Choosing moments to bound the energy of a seven-site cluster with 18 bonds in the Hubbard model

The seven sites have one orbital each, and the 18 bonds are 1–2–3–4–5, 1–3, 1–4, 1–5, 1–6, 1–7, 2–4, 2–5, 2–6, 2–7, 3–5, 3–6, 3–7, 4–6 and 4–7. The Hamiltonian is H = −Σ tᵢⱼhᵢⱼ + U Σ nᵢ↑nᵢ↓, where hᵢⱼ = Σσ (c†ᵢσ cⱼσ + h.c.) hops along a bond. The hopping tᵢⱼ is 1.5 on 1–2, 1–3, 1–4, 2–3, 2–4 and 3–4, and 1 on the other bonds, with U = 4.

E₀ is the lowest energy of this finite lattice model with seven electrons. Which of nine families of constraints raise a lower bound on it most cheaply?

Bounds are rounded outwards (lower ones down, upper ones up). Unless stated otherwise, gaps and percentages come from the printed numbers.

The one-electron levels are −6.381, 0 (twice), 1.500 (three times) and 1.881, so seven free electrons leave an open shell, with one in the three orbitals at 1.500, at a total of −11.26. With the interaction, the best determinant found gives E₀ ≤ −5.3157, and a Lanczos vector of spin 1/2 over 1225 determinants gives E₀ ≤ −5.7109. Their difference, 0.3952, serves as the correlation energy.

A ground state chosen with total Sᶻ = ½ makes the matrix ⟨A†B⟩ positive semidefinite for A, B in any list of operators, and has ⟨A†(Σnᵢ − 7)⟩ = ⟨A†(Sᶻ − ½)⟩ = 0, so the least ⟨H⟩ under these conditions is a lower bound. The first list has 1, cᵢσ, nᵢ, nᵢ↑nᵢ↓, cᵢ↑cᵢ↓, the spins Sᵢ and their adjoints. Averaging over the 144 permutations of the sites that preserve H leaves 39 unknown moments, and the bound is −9.1652. No state has the optimal moments found. They make site 1 empty, single and double with probabilities p₀ = 0.000, p₁ = 1.000 and p₂ = 0.000, for which Cauchy–Schwarz limits √(⟨h₁₂⟩² + ⟨h₁₃⟩² + ⟨h₁₄⟩² + ⟨h₁₅⟩² + ⟨h₁₆⟩² + ⟨h₁₇⟩²) to √(8p₁)(√p₀ + √p₂) = 0.00, yet they have √(0.436² + 0.436² + 0.436² + 0.436² + 0.436² + 0.436²) = 1.07.

At site 5 the equations of motion are
  [c₅↑, H] = −c₁↑ − c₂↑ − c₃↑ − c₄↑ + 4n₅↓c₅↑,
  [n₅↓c₅↑, H] = 4n₅↓c₅↑ − (n₅↓c₁↑ − S⁻₅c₁↓ + c†₁↓c₅↑c₅↓) − (n₅↓c₂↑ − S⁻₅c₂↓ + c†₂↓c₅↑c₅↓) − (n₅↓c₃↑ − S⁻₅c₃↓ + c†₃↓c₅↑c₅↓) − (n₅↓c₄↑ − S⁻₅c₄↓ + c†₄↓c₅↑c₅↓).
They suggest some of these nine candidates, each taken together with adjoints, spin-rotated images and i ↔ j:
- Hubbard operators: nᵢ↓cᵢ↑ on the 7 sites
- bond hops: c†ᵢσ cⱼσ′ on the 18 bonds
- bond pairs: cᵢσ cⱼσ′ on the 18 bonds
- spin-dressed electrons: Sᶻᵢcⱼ↑ + S⁻ᵢcⱼ↓ on the 18 bonds
- pair-dressed holes: c†ⱼ↓cᵢ↑cᵢ↓ on the 18 bonds
- spin-dressed Hubbard operators: Sᶻᵢ(nⱼ↓ − ½)cⱼ↑ + S⁻ᵢ(nⱼ↑ − ½)cⱼ↓ on the 18 bonds
- distant spin dressings: Sᶻᵢcₖ↑ + S⁻ᵢcₖ↓ on the 3 pairs i, k two bonds apart
- three-site density matrices: ρ ⪰ 0 on the 34 connected triples
- stationarity conditions: ⟨[H, A†B]⟩ = 0, true of any eigenstate, for A and B of the form cᵢ↑ or nᵢ↓cᵢ↑

Each round tries every candidate left. The table gives the share of the remaining gap that it closes, and in brackets the moments that it adds. Of those that close at least 2% and a third of the round's largest share, the best per added moment is kept. A row ends when its family is kept. We stop after six rounds. Figures for sets whose bounds aren't printed use unrounded values.

candidate | round 1 | round 2 | round 3 | round 4 | round 5 | round 6
Hubbard operators | 54% (14)
bond hops | 65% (55) | 51% (49) | 16% (31) | 3% (29) | 1% (29) | 6% (9)
bond pairs | 27% (41) | 7% (35) | 0% (26) | 0% (26) | 0% (26) | 1% (8)
spin-dressed electrons | 0% (60) | 74% (58)
pair-dressed holes | 10% (49) | 7% (55) | 10% (63) | 4% (66) | 3% (90) | 6% (46)
spin-dressed Hubbard operators | 0% (67) | 17% (58) | 17% (67) | 20% (73)
distant spin dressings | 0% (14) | 9% (13) | 60% (22)
three-site density matrices | 45% (248) | 54% (234) | 45% (188) | 6% (181) | 12% (144)
stationarity conditions | 0% (12) | 0.2% (10) | 1% (10) | 1% (10) | 0.1% (10) | 4% (0)

round | added | moments | largest block | seconds for the kept set | E₀ ≥ | gap/correlation energy
1 | Hubbard operators | 53 | 8 | 0.06 | −7.2945 | 401%
2 | spin-dressed electrons | 111 | 13 | 0.2 | −6.1197 | 103%
3 | distant spin dressings | 133 | 16 | 0.2 | −5.8748 | 41%
4 | spin-dressed Hubbard operators | 206 | 23 | 0.5 | −5.8422 | 33%
5 | three-site density matrices | 350 | 23 | 1.0 | −5.8264 | 29%
6 | stationarity conditions | 350 | 23 | 1.3 | −5.8222 | 28%

The spin-dressed electrons work together with the Hubbard operators: they raise the bound by under 0.001 in round 1, but by 1.1748 in round 2. Once the spin-dressed electrons are in, the gain from three-site density matrices falls from 0.854 to 0.183. Leaving one family out of the final set multiplies its gap by 8.5 (Hubbard operators), 4.4 (spin-dressed electrons), 1.50 (distant spin dressings), 1.36 (spin-dressed Hubbard operators), 1.18 (three-site density matrices) and 1.04 (stationarity conditions).

Here are some uncertified moments of the optima found, beside the symmetry-averaged trial state's. Spin correlations are left out where the energy needn't fix them yet.

moment | round 1 | round 2 | round 6 | trial state
⟨n₁⟩ | 0.995 | 0.990 | 0.951 | 0.942
⟨n₅⟩ | 1.006 | 1.013 | 1.066 | 1.077
⟨n₁↑n₁↓⟩ | 0.055 | 0.099 | 0.088 | 0.086
⟨n₅↑n₅↓⟩ | 0.049 | 0.074 | 0.096 | 0.100
⟨h₁₂⟩ | 0.429 | 0.407 | 0.474 | 0.489
⟨h₁₅⟩ | 0.409 | 0.412 | 0.343 | 0.324
⟨S₁·S₂⟩ | – | −0.132 | −0.152 | −0.179
⟨S₁·S₅⟩ | – | −0.049 | −0.013 | −0.012

With the multipliers checked in interval arithmetic, the families kept give −5.8222 ≤ E₀ ≤ −5.7109. For other values of U, here is the bracket with the first list and Hubbard operators, and the share of it that one more family closes.

U | −8 | −2 | 1 | 2 | 8 | 16
E₀ ≤ | −31.744 | −15.818 | −9.326 | −7.512 | −3.872 | −2.291
E₀ ≥ | −32.343 | −15.960 | −9.382 | −8.127 | −6.064 | −4.422
bond hops | 49% | 83% | 47% | 57% | 55% | 59%
bond pairs | 0% | 0% | 73% | 6% | 11% | 16%
spin-dressed electrons | 34% | 66% | 74% | 81% | 85% | 93%
pair-dressed holes | 26% | 10% | 5% | 5% | 5% | 5%
spin-dressed Hubbard operators | 10% | 3% | 0.4% | 6% | 23% | 38%
distant spin dressings | 30% | 30% | 15% | 22% | 3% | 1%
three-site density matrices | 76% | 88% | 47% | 57% | 62% | 71%
stationarity conditions | 2% | 1% | 0.3% | 2% | <0.1% | 0.1%